Ground-state bootstrap of coupled anharmonic modes

On the whole of ℝ², with ħ = 1, H = ½(p_x² + p_y²) + V and
  V = −2x² + x⁴ + y² + 0.25y⁴ − 0.25x²y − 0.5y − 0.25y³.
Bound the ground energy E₀ on both sides.

Bounds, including derived ones, are rounded outwards (lower ones down, upper ones up). Widths and growth factors come from the printed numbers, and keep two significant digits.

The ground state is invariant under x → −x. The partial derivatives of V are
  V_x = 4x³ − 0.5xy − 4x
  V_y = y³ − 0.25x² − 0.75y² + 2y − 0.5
Stationarity, ⟨[H, O]⟩ = 0, gives
  O = xp_x: ⟨p_x²⟩ = 4⟨x⁴⟩ − 0.5⟨x²y⟩ − 4⟨x²⟩
  O = yp_y: ⟨p_y²⟩ = ⟨y⁴⟩ − 0.25⟨x²y⟩ − 0.75⟨y³⟩ + 2⟨y²⟩ − 0.5⟨y⟩
  O = p_y: ⟨y³⟩ − 0.25⟨x²⟩ − 0.75⟨y²⟩ + 2⟨y⟩ − 0.5 = 0
So E₀ = ⟨ε⟩, with ε = 3x⁴ + 0.75y⁴ − 0.625x²y − 0.625y³ − 4x² + 2y² − 0.75y.

Every state has ⟨O†O⟩ ≥ 0, and the ground state also has ⟨O†[H, O]⟩ ≥ 0, as O cannot lower its energy. For O = ∂_x + W, with a polynomial W, these are ⟨P⟩ ≥ 0 and ⟨N⟩ ≥ 0, where
  P = xV_x + W² − W_x, N = ½V_xx − 2WV_x + 0.5|∇W|², and likewise in the other variables.

From below:
  O = ∂_x + 0.5x: P₁ = 4x⁴ − 0.5x²y − 3.75x² − 0.5
  O = ∂_y − 0.4 + 1.4y − 0.2x² + 0.1y²: P₂ = 0.04x⁴ − 0.04x²y² + 1.01y⁴ − 0.81x²y − 0.47y³ + 0.16x² + 3.88y² − 1.82y − 1.24
  ε − 0.5P₁ − 0.5P₂ = 0.98x⁴ + 0.02x²y² + 0.245y⁴ + 0.03x²y − 0.39y³ − 2.205x² + 0.06y² + 0.16y + 0.87
This equals −0.44 + vᵀGv, where the positive pivots of G's Gaussian elimination show that it is a sum of squares:
  v = (y², x², y, 1), G = [0.245, 0.01, −0.195, −0.1; 0.01, 0.98, 0.015, −1.1025; −0.195, 0.015, 0.26, 0.08; −0.1, −1.1025, 0.08, 1.31], pivots ≈ 0.25, 0.98, 0.10, 0.031
Hence E₀ ≥ −0.44.

From above:
  O = ∂_x + 2.2x: N₃ = −17.6x⁴ + 2.2x²y + 23.6x² − 0.25y + 0.42
  O = ∂_y + 1.8y: N₄ = −3.6y⁴ + 0.9x²y + 2.7y³ − 5.7y² + 1.05y + 2.62
  −ε − 0.171N₃ − 0.306N₄ − 0.172V_y = 0.0096x⁴ + 0.3516y⁴ − 0.0266x²y − 0.3732y³ + 0.0074x² − 0.1268y² + 0.12745y − 0.78754
This equals −0.84 + 0.00567x² + vᵀGv:
  v = (y², x², y, 1), G = [0.3516, 0, −0.1866, −0.124; 0, 0.0096, −0.0133, 0.000865; −0.1866, −0.0133, 0.1212, 0.063725; −0.124, 0.000865, 0.063725, 0.05246], pivots ≈ 0.35, 0.0096, 0.0037, 0.0084
Hence E₀ ≤ 0.84.

Give weight 1 to x and y and weight 2 to each momentum. Both conditions, for all O up to a total weight, and stationarity, for products of two such O, form a semidefinite program in the moments. Its least and greatest ⟨H⟩ bound E₀, and its duals are checked exactly. The width between the bounds is relative to the zero-point energy, E₀ − min V ≈ 1.67.

constraints | free moments | lower | upper | width | seconds
⟨V⟩ with position moments only | 8 | −1.1522 | none | — | 0.02
weight 2, without ⟨O†[H, O]⟩ ≥ 0 | 7 | −0.33 | none | — | 0.03
weight 2 (8 operators) | 10 | −0.33 | 0.82 | 0.69 | 0.04
weight 3 (16 operators) | 20 | 0.474 | 0.74 | 0.16 | 0.07
weight 4 (30 operators) | 30 | 0.51343 | 0.599 | 0.051 | 0.2
weight 5 (50 operators) | 48 | 0.5138617 | 0.51452 | 3.9×10⁻⁴ | 0.7
weight 6 (80 operators) | 65 | 0.51386799 | 0.5138695 | 9.0×10⁻⁷ | 3
weight 7 (120 operators) | 93 | 0.51386813 | 0.51386814 | 6.0×10⁻⁹ | 14

Trial states give E₀ ≤ 0.5157 (Hartree product) and E₀ ≤ 0.51386814 (44 oscillator states a variable). The bootstrap's upper bound passes the first at weight 5.

With constraints left out at weight 5, each bound's distance from the opposite end of the best interval, [0.51386813, 0.51386814], grows by the factor in brackets:

restriction | lower | upper
no product of two momenta | 0.51318 (×110) | 0.598 (×130)
no O above weight 2 mixes variables | 0.51365 (×34) | 0.5196 (×8.8)
⟨O†O⟩ only to weight 4 | 0.513807 (×9.5) | 0.5218 (×12)
no O of weight 5 acts on x | 0.51357 (×46) | 0.597 (×130)
no O of weight 5 acts on y | 0.5138604 (×1.2) | 0.5161 (×3.4)

The same constraints bound other means. The further columns are uncertified.

mean of | certified at weight 5 | a loose optimum at weight 2, without ⟨O†[H, O]⟩ ≥ 0 | Hartree product state
y | [0.31788, 0.31791] | 0.36 | 0.32
x² | [0.60351, 0.60375] | 1.10 | 0.60
y² | [0.40671, 0.40673] | 0.47 | 0.41
x²y² | [0.25480, 0.25492] | 0.51 | 0.24
x⁴ | [0.77912, 0.77964] | 1.20 | 0.78
p_x² | [0.5993, 0.6005] | 0.23 | 0.60

The covariance of x² and y² is in [0.00923, 0.00947], so they are correlated. O = x + 0.03xy − 0.13x³ has zero mean, ⟨O[H, O]⟩ ≤ 0.3315 and ⟨O²⟩ ≥ 0.4347, so E₁ − E₀ ≤ 0.763 (diagonalization gives 0.751). The harmonic approximation min V + ½Σω, with min V ≈ −1.152 and ω ≈ 1.36, 2.91, gives 0.983, which is provably too high.